The one-dimensional soft-Coulomb model of H₃⁺

Two electrons on a continuous line repel by w(r) = 1/√(r² + 1), in atomic units. Fixed nuclei of charges 1, 1 and 1 at x = −3, 0 and 3 attract each with v(x) = −1/√((x + 3)² + 1) − 1/√(x² + 1) − 1/√((x − 3)² + 1). E is the lowest triplet. Nuclear repulsion is not included.

Bounds, including those on v and orbital energies, are rounded outwards (lower ones down, upper ones up). Gaps come from the printed numbers.

Cutting the line at ±10 with Neumann conditions can only lower E, and v ≥ −0.318 outside. With one or two electrons out there, their repulsion dropped and the rest bounded as below, the energy is at least −1.398 − 0.318 = −1.716 or −2 × 0.318 = −0.636. So a lower bound for |x| < 10 holds on the whole line, up to −1.716.

At the nuclei, v(0) = −1/√10 − 1 − 1/√10 = −1.632 and v(3) = −1/√37 − 1/√10 − 1 = −1.481. Inside the cuts, orbitals 1 to 4 have energies of at least −1.398, −1.197, −1.009, −0.684. Dropping w gives E ≥ −1.398 − 1.197 = −2.595.

A preliminary trial state gives E ≤ −2.31. Bazley's inequality w ≥ P[P(w + c)⁻¹P]⁻¹P − c holds for any projection P and shift c > 0. If P keeps the orbital products with energy under the cutoff −2.31 + c, all others stay at or above −2.31, and a finite matrix gives the bound. For the orbitals (1,2) alone, ⟨w⟩ ≈ 0.440 − 0.126 ≈ 0.314 would become 1/1.699 − 0.3 ≈ 0.289 at c = 0.3. The cutoff −2.01 keeps (1,2), (1,3), (1,4) and (2,3), where 1/(w + 0.3) ≈ [[1.699, 0, −0.133, 0.260], [0, 1.626, 0, 0], [−0.133, 0, 1.687, −0.083], [0.260, 0, −0.083, 1.870]]. From unrounded entries and orbital energies, H becomes [[−2.289, 0, 0.043, −0.082], [0, −2.091, 0, 0], [0.043, 0, −1.784, 0.020], [−0.082, 0, 0.020, −1.958]], which gives −2.313. The best trial state's main configurations in the first eight orbitals have these uncertified weights.
orbitals | energy | in that matrix's lowest state | in the best trial state
(1,2) | −1.398 − 1.197 = −2.595 | 0.9394 | 0.9334
(2,3) | −1.197 − 1.009 = −2.206 | 0.0527 | 0.0568
(1,4) | −1.398 − 0.684 = −2.082 | 0.0078 | 0.0084
(3,4) | −1.009 − 0.684 = −1.693 | left out | 0.0010
all others | – | 0.0001 | 0.0004

Rayleigh–Ritz with walls at ±10 gives upper bounds, and gaps are relative to w's effect, 0.283.
c | cutoff | Neumann states | lower | upper | gap | time
0.3 | −2.01 | 4 | −2.3129 | −2.3101 | 0.99% | 50 ms
0.7 | −1.61 | 10 | −2.31199 | −2.31126 | 0.26% | 60 ms
1.5 | −0.81 | 31 | −2.31176 | −2.31157 | 0.067% | 70 ms
3 | 0.69 | 79 | −2.311704 | −2.311673 | 0.011% | 90 ms
10 | 7.69 | 305 | −2.3116962 | −2.3116938 | 0.00085% | 0.23 s
So −2.3116962 ≤ E ≤ −2.3116938. Removing one electron leaves H₃²⁺ in [−1.39721, −1.39720], costing 0.9144838 to 0.9144962.

Moving the three nuclei gives:
spacings | nuclear repulsion | that plus E
2, 2 | 2w(2) + w(4) = 1.1370 | [−1.49963, −1.49962]
2.5, 2.5 | 2w(2.5) + w(5) = 0.9389 | [−1.52640, −1.52639]
3, 3 | 2w(3) + w(6) = 0.79685452 | [−1.5148417, −1.5148392]
3.5, 3.5 | 2w(3.5) + w(7) = 0.6909 | [−1.48804, −1.48802]
4.5, 4.5 | 2w(4.5) + w(9) = 0.5443 | [−1.42969, −1.42968]
So along this path the total has a local minimum between (2, 2) and (3, 3).